Two electrons in an elliptic quantum dot

Two electrons in a trap with frequencies 1 and 2.5 have the relative Hamiltonian H = p² + ¼[x² + 6.25y²] + λ/r on ℝ², in oscillator units, with λ = 6. E₁ ≤ E₂ ≤ … are its triplet levels that are even in x and odd in y.

Bounds, including ρ, are rounded outwards (lower ones down, upper ones up). Gaps come from the printed numbers.

At λ = 0, the levels (i + ½) + 2.5(j + ½), with i even and j odd, begin with 4.25 at (0, 1), 6.25 at (2, 1), 8.25 at (4, 1), 9.25 at (0, 3), 10.25 at (6, 1) and 11.25 at (2, 3). The tangent 6/r ≥ 9/2.34 − 3r²/2.34³ takes 0.93656 off each squared trap frequency, leaving modes 0.2519 and 2.3051. So E₁ ≥ 7.429 from 3.8462 + 0.5 × 0.2519 + 1.5 × 2.3051 and E₂ ≥ 7.933 from 3.8462 + 2.5 × 0.2519 + 1.5 × 2.3051.

Trial functions are rᵏ sin lθ exp(−0.4r²), with θ the angle from the x axis and |l| ≤ k ≤ D. H sends rᵏ to (l² − k²)rᵏ⁻² + λrᵏ⁻¹ + (1.6k + 1.6)rᵏ + (0.9225 − 1.3125 cos²θ)rᵏ⁺², and between l = 1, 3 and 5, cos²θ has diagonal 1/4, 1/2, 1/2 and couplings 1/4 and 1/4.

Levels rise with λ, and if Eₙ₊₁ ≥ ρ, a state with mean η < ρ and variance σ² proves Eₙ ≥ η − σ²/(ρ − η). So start from E₆ ≥ 11.25, and raise λ while the Ritz value of E₅ (D = 28) stays under that.
λ | Ritz values just below η | η − σ²/(ρ − η) | from here on
2.4 | 6.09, 7.52, 9.28, 10.82 | 11.1866 − (4.4×10⁻⁷)/(11.25 − 11.1866) | E₅ ≥ 11.186
2.9 | 6.42, 7.79, 9.49 | 11.1045 − (7.1×10⁻⁸)/(11.186 − 11.1045) | E₄ ≥ 11.104

At λ = 6, take ρ = 11.104. On the lowest three Ritz vectors, each negative eigenvalue μ of H − ρ against (H − ρ)² gives one of Lehmann's lower bounds ρ + 1/μ, from E₃ down. E₁'s gap is relative to its Coulomb shift 3.86.
D | functions | E₃ | E₂ | E₁ | σ² for E₁ | gap | time
4 | 6 | [8.62, 12.93] | [4.46, 10.56] | ≤ 8.495 | 1.2 | – | 7 ms
6 | 12 | [9.18, 11.79] | [7.97, 9.79] | ≤ 8.213 | 0.55 | – | 10 ms
8 | 20 | [9.43, 11.19] | [8.10, 9.53] | ≤ 8.134 | 0.16 | – | 10 ms
12 | 42 | [9.76, 10.85] | [9.30, 9.43] | [8.1122, 8.1152] | 0.0051 | 0.078% | 20 ms
16 | 72 | [10.759, 10.813] | [9.41973, 9.42053] | [8.114830, 8.114856] | 7.3×10⁻⁵ | 0.00067% | 40 ms
24 | 156 | [10.811402, 10.811419] | [9.42046169, 9.42046181] | [8.114851877, 8.114851879] | 5.3×10⁻⁹ | 5.2×10⁻⁸% | 0.096 s
Neither 6.25 nor 7.933 could have served as Temple's ρ for E₁. E₁'s trial state has weights 0.4426, 0.4298, 0.1084, 0.0169, 0.0020, 0.0002 in l = 1, 3, 5, 7, 9, 11, and under 0.0001 in each other l.